The monomer–dimer gas on a two-dimensional net with coordination 2, 3 and 5

The infinite net has sites A to E in each cell (r₁,r₂). The bonds are A–B, A–C(−1,0), B–D, B–D(0,−1), C–E, C–E(0,−1), D–D(0,1), D–E, E–E(0,1) and their translates, where a bare letter means cell 0. Dimers cover bonds, no two sharing a site, with activity z = 1. Bound the pressure p = lim (ln Z)/N per site.

Bounds are rounded outwards (lower ones down, upper ones up). Gaps and percentages come from the printed numbers.

By Heilmann–Lieb the matching polynomial's roots are real, with squares x ≤ 4(5 − 1) = 16. So p is the mean of g(x) = ½ ln(1 + x), whose derivatives alternate in sign. By Godsil, ⟨xᵏ⟩ counts closed walks of length 2k on the tree of self-avoiding paths.

From A, the paths of 1, 2, … steps number 2, 4, 16, 52, 148, and the closed walks of 2, 4, … steps 2, 2² + 2×2 = 8, 2³ + 2×2×4 + 2×2² + 16 = 48, then 372 and 3336.
From B or C, the paths of 1, 2, … steps number 3, 9, 28, 82, 210, and the closed walks of 2, 4, … steps 3, 3² + 1 + 2×4 = 18, 3³ + 2×3×9 + 1² + 2×4² + 28 = 142, then 1288 and 12610.
From D or E, the paths of 1, 2, … steps number 5, 16, 42, 106, 266, and the closed walks of 2, 4, … steps 5, 5² + 2×2 + 3×4 = 41, 5³ + 2×5×16 + 2×2² + 3×4² + 42 = 383, then 3813 and 39431.
With two rings of 3 bonds per cell, the mean first departs from that on the tree of all non-reversing paths at k = 3: 222 − 6×2/5 = 1098/5.

For k = 0, 1, …, the moments mₖ = ⟨xᵏ⟩ begin 1, 18/5, 126/5, 1098/5, 10574/5, 107418/5, 1126914/5, 12075158/5. The means of (16 − x)xᵏ begin 62/5, 162/5, 918/5, 6994/5, 61766/5, 591774/5.

A Gauss, Radau or Lobatto rule replaces the spectrum by a few weighted nodes with the same moments up to order K, fixing none, one or both ends of x's range as nodes. The others are the roots of a polynomial that is orthogonal under the weight which vanishes at those ends. The rule integrates a Hermite interpolant of g, whose remainder has one sign, so rules with a node at 0 give lower bounds and the others upper bounds.
K = 1: Lobatto gives (31/40) g(0) + (9/40) g(16), so p ≥ 0.318.
   Gauss gives g(18/5), so p ≤ 0.764.
K = 2: Radau gives (17/35) g(0) + (18/35) g(7), so p ≥ 0.534.
   Radau gives 0.9263 g(81/31) + (153/2075) g(16) ≈ 0.5949 + 0.1045, so p ≤ 0.700.
K = 3: Lobatto gives (71/170) g(0) + 0.55332 g(17/3) + (9/310) g(16) ≈ 0 + 0.52486 + 0.04113, so p ≥ 0.565.
   Gauss, from the roots of 17x² − 179x + 216, gives 0.71483 g(1.3903) + 0.2852 g(9.139) ≈ 0.3115 + 0.3303, so p ≤ 0.642.
K = 4: Radau, from the roots of 27x² − 361x + 880, gives (163/550) g(0) + 0.5105 g(3.207) + 0.19313 g(10.164) ≈ 0 + 0.3667 + 0.2330, so p ≥ 0.599.
   Radau, from the roots of 1917x² − 17807x + 18144, gives 0.6620 g(1.165) + 0.32757 g(8.124) + 0.010479 g(16) ≈ 0.256 + 0.362 + 0.015, so p ≤ 0.633.
K = 5: Lobatto, from the roots of 4536x² − 56025x + 121643, gives 0.2702 g(0) + 0.5031 g(2.811) + 0.2231 g(9.540) + 0.003589 g(16) ≈ 0 + 0.3365 + 0.2627 + 0.0051, so p ≥ 0.604.
   Gauss, from the roots of 2934x³ − 47961x² + 187573x − 110952, gives 0.5153 g(0.7173) + 0.3388 g(4.925) + 0.1459 g(10.70) ≈ 0.1393 + 0.3014 + 0.1794, so p ≤ 0.621.
K = 6: Radau, from the roots of 110952x³ − 2146275x² + 11540025x − 15035536, gives 0.213662 g(0) + 0.440263 g(1.9212) + 0.229364 g(6.3977) + 0.116711 g(11.025) ≈ 0 + 0.2360 + 0.2295 + 0.1451, so p ≥ 0.6106.
   Radau, from the roots of 2629864x³ − 40365683x² + 143757625x − 74617856, gives 0.4795 g(0.6239) + 0.35135 g(4.4078) + 0.16796 g(10.317) + 0.001206 g(16) ≈ 0.11624 + 0.29651 + 0.20376 + 0.00171, so p ≤ 0.6183.

Gaps are relative to the last row's midpoint, p ≈ 0.614, and some odd K are skipped.
K | p ≥ | p ≤ | gap/p
6 | 0.6106 | 0.6183 | 1.3%
7 | 0.6115 | 0.6153 | 0.62%
8 | 0.6128 | 0.6148 | 0.33%
10 | 0.61347 | 0.61397 | 0.081%
12 | 0.61362 | 0.61377 | 0.024%
14 | 0.613668 | 0.613705 | 0.0060%
15 | 0.613672 | 0.613692 | 0.0033%
These rules and 15 exact moments took 0.7 s. The Mayer series begins 9/5 − 63/10 + 183/5 − 5287/20 ≈ −232.3, with growing terms. At K = 8, knowing only x ≤ 32 gives p ≤ 0.6151, and having no ceiling p ≤ 0.6153, which multiply the gap by 1.2 and 1.3.

The covered share of the sites is ρ = ⟨zx/(1 + zx)⟩. Its derivatives in x alternate too, and the rules without the top node are Padé approximants. These are the first few.
ρ ≤ 18z/(5 + 18z) ≤ 0.7827
ρ ≥ 18z/(5 + 35z) = 0.4500
ρ ≤ (306z + 1080z²)/(85 + 895z + 1080z²) ≤ 0.6729
ρ ≥ (486z + 3096z²)/(135 + 1805z + 4400z²) ≥ 0.5649
ρ ≤ (52812z + 493614z² + 554760z³)/(14670 + 239805z + 937865z² + 554760z³) ≤ 0.6303
K = 15 gives 0.60754 ≤ ρ ≤ 0.60772. The Bethe approximation, which ignores rings, gives p ≈ 0.6156, and that lies 0.31% of p above the upper bound.